Classical Heisenberg spins on the Shastry–Sutherland lattice, with J₁, J₂, J₃ and J₆

The infinite Shastry–Sutherland lattice has sites (1,−2), (−2,−1), (2,1), (−1,2), repeated with periods (6,0) and (0,6), with metric R² = x² + y². Each site has a classical unit vector S in three dimensions, and H = Σ J Sᵢ·Sⱼ, counting each pair once, with couplings labelled by symmetry class.

class | R² | example | pairs per site
1 | 8 | (4,−1) to (2,1) | 1/2
2 | 10 | (2,1) to (−1,2) | 2
3 | 20 | (−2,−1) to (2,1) | 1
6 | 36 | (−4,1) to (2,1) | 2

Bound the ground-state energy per site, E₀, for (J₁, J₂, J₃, J₆) = (−10, −1, 3, −6), (−3, 2, 3, 2), (4, −2, 3, −3) and (10, −4, −2, 1).

The Luttinger–Tisza method relaxes |S| = 1 on every site to ⟨|S|²⟩ = 1 on average. The energy is then a quadratic form in Fourier modes, so E₀ ≥ min λ(k), where λ is the lowest eigenvalue of Λ = ½ Σ J e^(ik·r), summed over the separations r from one sublattice to another. Here k·r = ux + vy, and the sublattices are those of (2,1), (1,−2), (−1,2) and (−2,−1). The nonzero upper entries are
Λ₁₁ = Λ₂₂ = Λ₃₃ = Λ₄₄ = J₆(cos 6u + cos 6v)
Λ₁₂ = Λ₃₄ = (1/2)J₂(e^(i(−u+3v)) + e^(i(−u−3v)))
Λ₁₃ = Λ₂₄ = (1/2)J₂(e^(i(3u+v)) + e^(i(−3u+v)))
Λ₁₄ = (1/2)J₁ e^(i(2u−2v)) + (1/2)J₃(e^(i(2u+4v)) + e^(i(−4u−2v)))
Λ₂₃ = (1/2)J₁ e^(i(−2u−2v)) + (1/2)J₃(e^(i(4u−2v)) + e^(i(−2u+4v)))

Symmetric points of the zone, with some exact eigenvalues, are:
k₁ = (0°, 0°): (4J₆ − J₁ − 2J₃)/2 (×2), (J₁ − 4J₂ + 2J₃ + 4J₆)/2, (J₁ + 4J₂ + 2J₃ + 4J₆)/2
k₂ = (30°, 0°)
k₃ = (30°, 30°): (J₁ − 2J₃ − 4J₆)/2 (×2), (2J₃ − J₁ − 4J₆)/2 (×2)

For (−10, −1, 3, −6), in terms of each class's mean C = ⟨Sᵢ·Sⱼ⟩, the energy per site is E = −5C₁ − 2C₂ + 3C₃ − 12C₆ ≥ −22. A squared sum of the spins a, b, c, … of a cluster is never negative, and averaging it over the cluster's symmetry images constrains these means. Brackets give the classes of its pairs.
On the triangle a (1,−2), b (−1,2), c (1,4) [bc in class 1; ab in 3; ac in 6], ⟨|2c − a − b|²⟩ = 6 − 4C₁ + 2C₃ − 4C₆, so L₁ = 3 − 2C₁ + C₃ − 2C₆ ≥ 0.
On the right triangle a (1,−2), b (2,1), c (−1,2) [ab, bc in 2; ac in 3], ⟨|2b − a − c|²⟩ = 6 − 8C₂ + 2C₃, so L₂ = 3 − 4C₂ + C₃ ≥ 0. So E + 16 = (5/2)L₁ + (1/2)L₂ + 7(1 − C₆) ≥ 0.
In floating point, λ = −16, −5.0990, 4 at the symmetric points. The least found is −16, at k₁.
Collinear spins at azimuth k·r + φ on the site at r (one φ for each sublattice), with k = (0°, 0°), φ = (0°, 0°, 0°, 0°), all at polar angle 90° (as whenever none is given), have C = (1, 1, 1, 1) and E = −16. So E₀ = −16. Relative to the size of the upper bound, the gaps were 38% (bonds) and 0 (squares).

For (−3, 2, 3, 2), E = −(3/2)C₁ + 4C₂ + 3C₃ + 4C₆ ≥ −25/2.
On the square a (1,−2), b (−2,−1), c (2,1), d (−1,2) [ab, ac, bd, cd in 2; ad, bc in 3], ⟨|a + b + c + d|²⟩ = 4 + 8C₂ + 4C₃, so L₃ = 1 + 2C₂ + C₃ ≥ 0. So E + 17/2 = 2L₃ + (3/2)(1 − C₁) + (1 + C₃) + 4(1 + C₆) ≥ 0.
Here λ = 3/2, −5/2, −17/2 at the symmetric points. The least found is −17/2, at k₃.
Coplanar spins with k = (30°, 30°), φ = (0°, 180°, −60°, 0°) have C = (1, 0, −1, −1) and E = −17/2. So E₀ = −17/2. The gaps were 47% (bonds) and 0 (squares). The lower bound used only ⟨|S|²⟩ = 1, so it holds for every mode. The uniform mode has eigenvalue 19/2, so at magnetization M, E ≥ −17/2 + 18M², and a field h ≥ 36, which adds −hM, saturates the spins.

For (4, −2, 3, −3), E = 2C₁ − 4C₂ + 3C₃ − 6C₆ ≥ −15.
On the sites of L₃, ⟨|b + c − a − d|²⟩ = 4 − 8C₂ + 4C₃, so L₄ = 1 − 2C₂ + C₃ ≥ 0. So E + 11 = 2L₄ + 2(1 + C₁) + (1 + C₃) + 6(1 − C₆) ≥ 0.
Here λ = −11, −2.8284, 5 at the symmetric points. The least found is −11, at k₁.
Collinear spins with k = (0°, 0°), φ = (0°, 0°, 180°, 180°) have C = (−1, 0, −1, 1) and E = −11. So E₀ = −11. The gaps were 36% (bonds) and 0 (squares).

For (10, −4, −2, 1), E = 5C₁ − 8C₂ − 2C₃ + 2C₆ ≥ −17.
On a (1,−2), b (4,−1), c (2,1), d (−1,2), e (1,4) [bc, de in 1; ab, ac, cd, ce in 2; ad in 3; bd, be in a further class 5, with R² = 34; ae in 6], ⟨|2b + 2c + d − 2a − e|²⟩ = 14 + 6C₁ − 16C₂ − 4C₃ + 4C₆, so L₅ = 7 + 3C₁ − 8C₂ − 2C₃ + 2C₆ ≥ 0. So E + 9 = L₅ + 2(1 + C₁) ≥ 0.
Here λ = −3, −6.4031, −9 at the symmetric points. The least found is −9, at k₃.
Coplanar spins with k = (30°, 30°), φ = (0°, 180°, 120°, 180°) have C = (−1, 0, 1, −1) and E = −9. So E₀ = −9. The gaps were 89% (bonds) and 0 (squares).